Anticommuting sets for eight Majorana fermions with eight couplings

The γᵢ are Hermitian, with γᵢγⱼ + γⱼγᵢ = 2δᵢⱼ, and act on 16 states, of both fermion parities. A string is a Hermitian product such as iγ₁γ₂, and squares to 1. Enclose the lowest eigenvalue E₀ of
  (a) H = −iγ₂γ₃ + 2iγ₃γ₇ − 2iγ₅γ₈ − 2iγ₆γ₇ − γ₁γ₂γ₃γ₇ − 2γ₁γ₂γ₆γ₈ − γ₂γ₃γ₄γ₇ − 2γ₂γ₃γ₆γ₇
  (b) H = −iγ₂γ₃ + iγ₃γ₇ + iγ₅γ₈ + iγ₆γ₇ − γ₁γ₂γ₃γ₇ + γ₁γ₂γ₆γ₈ − γ₂γ₃γ₄γ₇ + γ₂γ₃γ₆γ₇

Bounds are rounded outwards (lower ones down, upper ones up). Percentages come from the rounded numbers as printed.

(a) Giving each term its own lowest eigenvalue, E₀ ≥ −13. These terms anticommute:
  iγ₂γ₃ with iγ₃γ₇, γ₁γ₂γ₆γ₈
  iγ₃γ₇ with iγ₆γ₇
  iγ₅γ₈ with γ₁γ₂γ₆γ₈
  iγ₆γ₇ with γ₁γ₂γ₃γ₇, γ₁γ₂γ₆γ₈, γ₂γ₃γ₄γ₇
  γ₁γ₂γ₃γ₇ with γ₂γ₃γ₄γ₇, γ₂γ₃γ₆γ₇
  γ₁γ₂γ₆γ₈ with γ₂γ₃γ₄γ₇
  γ₂γ₃γ₄γ₇ with γ₂γ₃γ₆γ₇
A sum Σ aP of mutually anticommuting strings squares to Σ a², so it is at least −√(Σ a²). Splitting the terms into such groups,
  2iγ₃γ₇ − 2iγ₆γ₇ ≥ −√(4 + 4) = −2√2
  −γ₁γ₂γ₃γ₇ − γ₂γ₃γ₄γ₇ − 2γ₂γ₃γ₆γ₇ ≥ −√(1 + 1 + 4) = −√6
  −2iγ₅γ₈ − 2γ₁γ₂γ₆γ₈ ≥ −√(4 + 4) = −2√2
  −iγ₂γ₃ ≥ −1
and E₀ ≥ −1 − 4√2 − √6 ≥ −9.1064.

Putting a = ⟨P⟩ gives Σ⟨P⟩² ≤ 1 on any such set. These inequalities can be added with weights, even where the sets overlap. The weighted sets
  4 × {iγ₂γ₃, iγ₃γ₇}
  5 × {iγ₃γ₇, iγ₆γ₇}
  7 × {γ₁γ₂γ₃γ₇, γ₂γ₃γ₄γ₇, γ₂γ₃γ₆γ₇}
  3 × {iγ₆γ₇, γ₁γ₂γ₆γ₈, γ₂γ₃γ₄γ₇}
  7 × {iγ₅γ₈, γ₁γ₂γ₆γ₈}
add up to 4⟨iγ₂γ₃⟩² + 9⟨iγ₃γ₇⟩² + 7⟨iγ₅γ₈⟩² + 8⟨iγ₆γ₇⟩² + 7⟨γ₁γ₂γ₃γ₇⟩² + 10⟨γ₁γ₂γ₆γ₈⟩² + 10⟨γ₂γ₃γ₄γ₇⟩² + 7⟨γ₂γ₃γ₆γ₇⟩² ≤ 26. By Cauchy–Schwarz, with each squared coupling divided by its coefficient in that sum,
  ⟨H⟩² ≤ 26·(1/4 + 4/9 + 4/7 + 4/8 + 1/7 + 4/10 + 1/10 + 4/7) = 9763/126,
so E₀ ≥ −8.8026.

For an upper bound, start from the uniform mixture with iγ₂γ₆ = iγ₃γ₇ = −1, iγ₁γ₈ = 1. With c = cos θ and s = sin θ, U = exp(iθG/2) has U†PU = cP + i·sPG if P anticommutes with G. Apply U in turn for
  G = γ₁γ₂γ₅γ₆, c₁ = 21/29, s₁ = −20/29
  G = iγ₁γ₆, c₂ = 15/17, s₂ = −8/17
  G = iγ₃γ₆, c₃ = 24/25, s₃ = −7/25
  G = iγ₄γ₆, c₄ = 24/25, s₄ = −7/25
Only products of the fixed strings have nonzero means in the starting state, so ⟨iγ₂γ₃⟩ = c₂s₃ = −21/85, ⟨iγ₃γ₇⟩ = −c₃ = −24/25, ⟨iγ₅γ₈⟩ = −s₁ = 20/29, ⟨iγ₆γ₇⟩ = −s₃c₄ = 168/625, ⟨γ₁γ₂γ₃γ₇⟩ = −s₂c₃ = 192/425, ⟨γ₁γ₂γ₆γ₈⟩ = c₁c₃c₄ = 12096/18125, ⟨γ₂γ₃γ₄γ₇⟩ = −c₂s₄ = 21/85, ⟨γ₂γ₃γ₆γ₇⟩ = c₂c₄ = 72/85. This gives ⟨H⟩ = 21/85 + 2·(−24/25) − 2·(20/29) − 2·(168/625) − 192/425 − 2·(12096/18125) − 21/85 − 2·(72/85) ≤ −7.3175.

Hence −8.8026 ≤ E₀ ≤ −7.3175, a gap of 20% of the trial energy's depth below the spectrum's mean (at 0). Numerically (uncertified) E₀ ≈ −7.4115, so the lower bound has 94% of the slack.

(b) Term by term, E₀ ≥ −8. Grouping the terms,
  iγ₃γ₇ + iγ₆γ₇ ≥ −√(1 + 1) = −√2
  −γ₁γ₂γ₃γ₇ − γ₂γ₃γ₄γ₇ + γ₂γ₃γ₆γ₇ ≥ −√(1 + 1 + 1) = −√3
  iγ₅γ₈ + γ₁γ₂γ₆γ₈ ≥ −√(1 + 1) = −√2
  −iγ₂γ₃ ≥ −1
and E₀ ≥ −1 − 2√2 − √3 ≥ −5.5605.

The weighted sets
  6 × {iγ₂γ₃, iγ₃γ₇}
  1 × {iγ₃γ₇, iγ₆γ₇}
  2 × {iγ₆γ₇, γ₁γ₂γ₃γ₇, γ₂γ₃γ₄γ₇}
  6 × {γ₁γ₂γ₃γ₇, γ₂γ₃γ₄γ₇, γ₂γ₃γ₆γ₇}
  3 × {iγ₆γ₇, γ₁γ₂γ₆γ₈, γ₂γ₃γ₄γ₇}
  5 × {iγ₅γ₈, γ₁γ₂γ₆γ₈}
add up to 6⟨iγ₂γ₃⟩² + 7⟨iγ₃γ₇⟩² + 5⟨iγ₅γ₈⟩² + 6⟨iγ₆γ₇⟩² + 8⟨γ₁γ₂γ₃γ₇⟩² + 8⟨γ₁γ₂γ₆γ₈⟩² + 11⟨γ₂γ₃γ₄γ₇⟩² + 6⟨γ₂γ₃γ₆γ₇⟩² ≤ 23. By Cauchy–Schwarz,
  ⟨H⟩² ≤ 23·(1/6 + 1/7 + 1/5 + 1/6 + 1/8 + 1/8 + 1/11 + 1/6) = 41929/1540,
so E₀ ≥ −5.2180.

For an upper bound, start from the uniform mixture with iγ₂γ₄ = iγ₃γ₇ = iγ₅γ₈ = −1. Apply U in turn for
  G = iγ₁γ₄, c₁ = 21/29, s₁ = −20/29
  G = iγ₂γ₇, c₂ = 21/29, s₂ = −20/29
  G = γ₁γ₂γ₅γ₆, c₃ = 12/13, s₃ = 5/13
  G = iγ₃γ₆, c₄ = 40/41, s₄ = 9/41
Then ⟨iγ₂γ₃⟩ = −s₂c₃c₄ = 9600/15457, ⟨iγ₃γ₇⟩ = −c₂c₄ = −840/1189, ⟨iγ₅γ₈⟩ = −c₃ = −12/13, ⟨iγ₆γ₇⟩ = −c₂s₄ = −189/1189, ⟨γ₁γ₂γ₃γ₇⟩ = −s₁c₄ = 800/1189, ⟨γ₁γ₂γ₆γ₈⟩ = −s₃c₄ = −200/533, ⟨γ₂γ₃γ₄γ₇⟩ = c₁c₃c₄ = 10080/15457, ⟨γ₂γ₃γ₆γ₇⟩ = 0. This gives ⟨H⟩ = −9600/15457 − 840/1189 − 12/13 − 189/1189 − 800/1189 − 200/533 − 10080/15457 ≤ −4.1097.

Hence −5.2180 ≤ E₀ ≤ −4.1097, a gap of 27% of the trial energy's depth below the spectrum's mean (at 0). Numerically E₀ ≈ −4.2683, so the lower bound has 86% of the slack.